Temple's inequality by Wick ordering in three dimensions

(a) A particle in three dimensions has H = −∇² + V with V = x²z²/5 + y⁴/10 + z⁴/10 − y²z/5 + x² + y² (ħ²/2m = 1). E₀ is its lowest energy. Enclose E₀ from the mean and variance of H in a Gaussian.
(b) As in (a), with V = x²z²/2 + y⁴/10 + z⁴/10 − y²z/5 + x² + y².
(c) As in (a), with V = x²z² + y⁴/10 + z⁴/10 − y²z/5 + x² + y².

Bounds are rounded outwards (lower ones down, upper ones up), and energy variances are rounded up. Gaps and percentages come from the rounded numbers as printed.

(a) The ground state is unchanged by every reversal of coordinates that keeps V; let E₁ be the next such level. With V₀ = x² + 25y²/36 + 4z²/9,
  V − V₀ = (1/10)(y² − z²/4 + 5/18)² + (3/32)(z² − 62/27)² + x²z²/5 + (1/20)(yz − 2y)² + y²/20 − 122/243
V₀'s first such excited state is the one that grows as z times its Gaussian, at 1 + 5/6 + 2/3 + 4/3 = 23/6, so E₁ ≥ 23/6 − 122/243 > 33/10 = ρ. If E₁ ≥ ρ, then (H − E₀)(H − ρ) ≥ 0, so a state of mean energy η < ρ and variance σ² gives Temple's bounds η − σ²/(ρ − η) ≤ E₀ ≤ η.

If a Gaussian φ² gives x the variance α, the Wick powers :x²: = x² − α, :x³: = x³ − 3αx and :x⁴: = x⁴ − 6αx² + 3α² are orthogonal, with ⟨(:xⁿ:)²⟩ = n!αⁿ. Mixed powers are their products. In them, the constant term of Hφ/φ is η and the rest gives σ².

Take φ = e^(−x²/2 − y²/2 − z²/2), with variances (1/2, 1/2, 1/2). Then
  Hφ/φ = x²z²/5 + y⁴/10 + z⁴/10 − y²z/5 − z² + 3
    = (1/5):x²z²: + (1/10):y⁴: + (1/10):z⁴: − (1/5):y²z: + (1/10):x²: + (3/10):y²: − (3/5):z²: − (1/10):z: + 27/10
  σ² = (1/5)²(1/4) + (1/10)²(3/2) + (1/10)²(3/2) + (1/5)²(1/4) + (1/10)²(1/2) + (3/10)²(1/2) + (3/5)²(1/2) + (1/10)²(1/2) ≤ 0.285
with 63% of that from :z²:. So η = 27/10 and E₀ ≥ 27/10 − 0.285/(33/10 − 27/10) = 89/40 = 2.225.

Take φ = e^(−9x²/16 − 9y²/16 − 3z²/8), with variances (4/9, 4/9, 2/3). Then
  Hφ/φ = x²z²/5 + y⁴/10 + z⁴/10 − y²z/5 − 17x²/64 − 17y²/64 − 9z²/16 + 3
    = (1/5):x²z²: + (1/10):y⁴: + (1/10):z⁴: − (1/5):y²z: − (127/960):x²: + (1/960):y²: − (53/720):z²: − (4/45):z: + 713/270
  σ² = (1/5)²(256/729) + (1/10)²(2048/2187) + (1/10)²(128/27) + (1/5)²(64/243) + (127/960)²(32/81) + (1/960)²(32/81) + (53/720)²(8/9) + (4/45)²(2/3) ≤ 0.0984
with 48% of that from :z⁴:. So η = 713/270 and E₀ ≥ 713/270 − 0.0984/(33/10 − 713/270) > 2.491.

So 2.491 ≤ E₀ ≤ 2.641, a gap of 5.7% of the zero-point energy. Numerically (uncertified) E₀ ≈ 2.6218. On the same scale the lower bounds 2.225 and 2.491 miss it by 15% and 5.0%, and the upper bounds 2.700 and 2.641 by 3.0% and 0.73%.

(b) With V₀ = x² + 25y²/36 + 4z²/9,
  V − V₀ = (1/10)(y² − z²/4 + 5/18)² + (3/32)(z² − 62/27)² + x²z²/2 + (1/20)(yz − 2y)² + y²/20 − 122/243
V₀'s first such excited state is the one that grows as z times its Gaussian, at 1 + 5/6 + 2/3 + 4/3 = 23/6, so E₁ ≥ 23/6 − 122/243 > 33/10 = ρ.

Take φ = e^(−x²/2 − y²/2 − z²/2), with variances (1/2, 1/2, 1/2). Then
  Hφ/φ = x²z²/2 + y⁴/10 + z⁴/10 − y²z/5 − z² + 3
    = (1/2):x²z²: + (1/10):y⁴: + (1/10):z⁴: − (1/5):y²z: + (1/4):x²: + (3/10):y²: − (9/20):z²: − (1/10):z: + 111/40
  σ² = (1/2)²(1/4) + (1/10)²(3/2) + (1/10)²(3/2) + (1/5)²(1/4) + (1/4)²(1/2) + (3/10)²(1/2) + (9/20)²(1/2) + (1/10)²(1/2) ≤ 0.285
with 36% of that from :z²:. So η = 111/40 and E₀ ≥ 111/40 − 0.285/(33/10 − 111/40) = 125/56 > 2.232.

Take φ = e^(−3x²/5 − 3y²/5 − 2z²/5), with variances (5/12, 5/12, 5/8). Then
  Hφ/φ = x²z²/2 + y⁴/10 + z⁴/10 − y²z/5 − 11x²/25 − 11y²/25 − 16z²/25 + 16/5
    = (1/2):x²z²: + (1/10):y⁴: + (1/10):z⁴: − (1/5):y²z: − (51/400):x²: − (19/100):y²: − (17/300):z²: − (1/12):z: + 1749/640
  σ² = (1/2)²(625/2304) + (1/10)²(625/864) + (1/10)²(1875/512) + (1/5)²(125/576) + (51/400)²(25/72) + (19/100)²(25/72) + (17/300)²(25/32) + (1/12)²(5/8) ≤ 0.146
with 46% of that from :x²z²:. So η = 1749/640 and E₀ ≥ 1749/640 − 0.146/(33/10 − 1749/640) > 2.475.

So 2.475 ≤ E₀ ≤ 2.733, a gap of 9.5% of the zero-point energy. Numerically (uncertified) E₀ ≈ 2.7095. On the same scale the lower bounds 2.232 and 2.475 miss it by 18% and 8.7%, and the upper bounds 2.775 and 2.733 by 2.4% and 0.87%.

(c) With V₀ = x² + 25y²/36 + 4z²/9,
  V − V₀ = (1/10)(y² − z²/4 + 5/18)² + (3/32)(z² − 62/27)² + x²z² + (1/20)(yz − 2y)² + y²/20 − 122/243
V₀'s first such excited state is the one that grows as z times its Gaussian, at 1 + 5/6 + 2/3 + 4/3 = 23/6, so E₁ ≥ 23/6 − 122/243 > 33/10 = ρ.

Take φ = e^(−x²/2 − y²/2 − z²/2), with variances (1/2, 1/2, 1/2). Then
  Hφ/φ = x²z² + y⁴/10 + z⁴/10 − y²z/5 − z² + 3
    = :x²z²: + (1/10):y⁴: + (1/10):z⁴: − (1/5):y²z: + (1/2):x²: + (3/10):y²: − (1/5):z²: − (1/10):z: + 29/10
  σ² = (1/4) + (1/10)²(3/2) + (1/10)²(3/2) + (1/5)²(1/4) + (1/2)²(1/2) + (3/10)²(1/2) + (1/5)²(1/2) + (1/10)²(1/2) ≤ 0.485
with 52% of that from :x²z²:. So η = 29/10 and E₀ ≥ 29/10 − 0.485/(33/10 − 29/10) = 27/16 > 1.68.

Take φ = e^(−3x²/5 − 3y²/5 − z²/2), with variances (5/12, 5/12, 1/2). Then
  Hφ/φ = x²z² + y⁴/10 + z⁴/10 − y²z/5 − 11x²/25 − 11y²/25 − z² + 17/5
    = :x²z²: + (1/10):y⁴: + (1/10):z⁴: − (1/5):y²z: + (3/50):x²: − (19/100):y²: − (17/60):z²: − (1/12):z: + 459/160
  σ² = (25/144) + (1/10)²(625/864) + (1/10)²(3/2) + (1/5)²(25/144) + (3/50)²(25/72) + (19/100)²(25/72) + (17/60)²(1/2) + (1/12)²(1/2) ≤ 0.261
with 67% of that from :x²z²:. So η = 459/160 and E₀ ≥ 459/160 − 0.261/(33/10 − 459/160) = 41649/18400 > 2.26.

So 2.26 ≤ E₀ ≤ 2.87, a gap of 22% of the zero-point energy. Numerically (uncertified) E₀ ≈ 2.828. On the same scale the lower bounds 1.68 and 2.26 miss it by 41% and 20%, and the upper bounds 2.90 and 2.87 by 2.5% and 1.5%.